Bounds on the charge gap of pyridazine in the Hubbard model

The molecule is C₄H₄N₂, with the SMILES c1ccnnc1. Its six heavy atoms, numbered in that order, have one π orbital each, and the six bonds are 1–2–3–4–5–6 and 1–6. The Hamiltonian is H = −t Σ hᵢⱼ + Σ εᵢnᵢ + U Σ nᵢ↑nᵢ↓, where hᵢⱼ = Σσ (c†ᵢσ cⱼσ + h.c.) hops along a bond. Here t = 1 and U = 3, so energies are in units of t. The site energy εᵢ is −0.5 on nitrogens 4 and 5, and 0 elsewhere.

E(N) is the lowest energy of this finite lattice model with N π electrons and any spin. We bound Δ = E(7) + E(5) − 2E(6), the model's ionization energy less its electron affinity.

Bounds are rounded outwards (lower ones down, upper ones up, after a tiny safety margin that can shift even round values). Differences and percentages come from the printed numbers.

The Hückel levels are −2.2168, −1.2129, −1.1007, 0.7275, 0.9298 and 1.8733, so six free electrons close a shell below a gap of 1.8282. Atom by atom, the frontier orbitals are (0.26, −0.26, −0.56, −0.35, 0.35, 0.56) at −1.1007 and (0.45, −0.45, −0.12, 0.53, −0.53, 0.12) at 0.7275.

energy | N = 5 | N = 6 | N = 7 | second difference
free electrons | −7.9601 | −9.0608 | −8.3333 | 1.8282
least interaction energy | 0 | 0 | 3 | 3
best determinant found (upper bounds) | −5.043 | −4.676 | −2.405 | 1.904
Lanczos vector (upper bounds) | −5.699 | −5.459 | −3.050 | 2.169

The Lanczos vectors have spins 1/2, 0 and 1/2. To prove Δ > 0, lower bounds on E(5) and E(7) must add up to more than 2×(−5.459) = −10.918. For each N we minimize ⟨H⟩ over moments for which ⟨A†B⟩ is a positive semidefinite matrix and ⟨A†(Σnᵢ − N)⟩ = 0, averaging over the symmetry (1↔2, 3↔6, 4↔5), and verify the dual solution in interval arithmetic. For N = 5 and 7 every multiplet has a member with total Sᶻ = ½, so that is fixed too. Rung 0 draws A and B from 1, cᵢσ, nᵢ, nᵢ↑nᵢ↓, cᵢ↑cᵢ↓ and the spins Sᵢ, and each later rung adds a family, all together with adjoints, spin-rotated images and i ↔ j.

rung | added | most moments | seconds | E(5) ≥ | E(6) ≥ | E(7) ≥ | Δ ≥ | Δ ≤
0 | – | 117 | 0.3 | −7.961 | −9.001 | −5.321 | −2.364 | 9.253
1 | nᵢ↓cᵢ↑ on the 6 atoms | 165 | 0.3 | −6.302 | −5.794 | −3.637 | 0.979 | 2.839
2 | Sᶻᵢcⱼ↑ + S⁻ᵢcⱼ↓ on the 6 bonds | 328 | 0.7 | −5.976 | −5.610 | −3.313 | 1.629 | 2.471
3 | Sᶻᵢcₖ↑ + S⁻ᵢcₖ↓ on the 6 pairs i, k two bonds apart | 601 | 2.2 | −5.925 | −5.557 | −3.261 | 1.732 | 2.365
4 | c†ⱼ↓cᵢ↑cᵢ↓ on the 6 bonds | 902 | 4.0 | −5.888 | −5.552 | −3.225 | 1.805 | 2.355
5 | c†ᵢσ cⱼσ′ and cᵢσ cⱼσ′ on the 6 bonds | 1061 | 6.1 | −5.857 | −5.539 | −3.196 | 1.865 | 2.329
6 | nᵢcⱼ↑ on the 6 bonds | 1416 | 14 | −5.813 | −5.505 | −3.152 | 1.953 | 2.261

Rung 1 is the first to prove Δ > 0. By the last, six electrons are favoured over both 5 and 7 for every chemical potential between −5.459 + 5.813 = 0.354 and −3.152 + 5.459 = 2.307. From rung 5 on, the interaction provably widens the free gap of 1.8282. Rung 6 shows that the determinants' 1.904 is too low. The last brackets on the three energies are 0.114, 0.046 and 0.102 wide, which makes that on Δ 0.308 wide, or 14% of the trial states' |Δ|.

Rung 6 gives these bounds when it is told less about the sector.

rung 6 with | E(5) ≥ | E(6) ≥ | E(7) ≥ | Δ ≥ | Δ ≤
no condition on Sᶻ | −5.901 | −5.505 | −3.238 | 1.779 | 2.261
only ⟨Σnᵢ⟩ = N | −5.901 | −5.505 | −3.239 | 1.778 | 2.261

These are some of the last rung's uncertified moments, with the symmetry-averaged trial states' in brackets.

moment | N = 5 | N = 6 | N = 7
⟨n₁⟩ | 0.803 (0.842) | 0.981 (0.980) | 1.131 (1.147)
⟨n₃⟩ | 0.781 (0.724) | 0.969 (0.968) | 1.103 (1.052)
⟨n₄⟩ | 0.916 (0.933) | 1.050 (1.052) | 1.267 (1.301)
Σ⟨nᵢ↑nᵢ↓⟩ | 0.455 (0.512) | 0.848 (0.879) | 1.457 (1.515)

For other values of U rung 6 gives:

U | E(5) | E(6) | E(7) | Δ ≥ | trial Δ | Δ ≤
1 | [−7.041, −7.030] | [−7.655, −7.650] | [−6.400, −6.393] | 1.859 | 1.877 | 1.887
2 | [−6.337, −6.283] | [−6.466, −6.446] | [−4.682, −4.638] | 1.873 | 1.971 | 2.011
4 | [−5.412, −5.249] | [−4.760, −4.685] | [−1.750, −1.597] | 2.208 | 2.524 | 2.674
8 | [−4.475, −4.249] | [−3.138, −3.050] | [3.187, 3.406] | 4.812 | 5.257 | 5.433
16 | [−3.755, −3.580] | [−2.107, −2.060] | [11.905, 12.075] | 12.270 | 12.615 | 12.709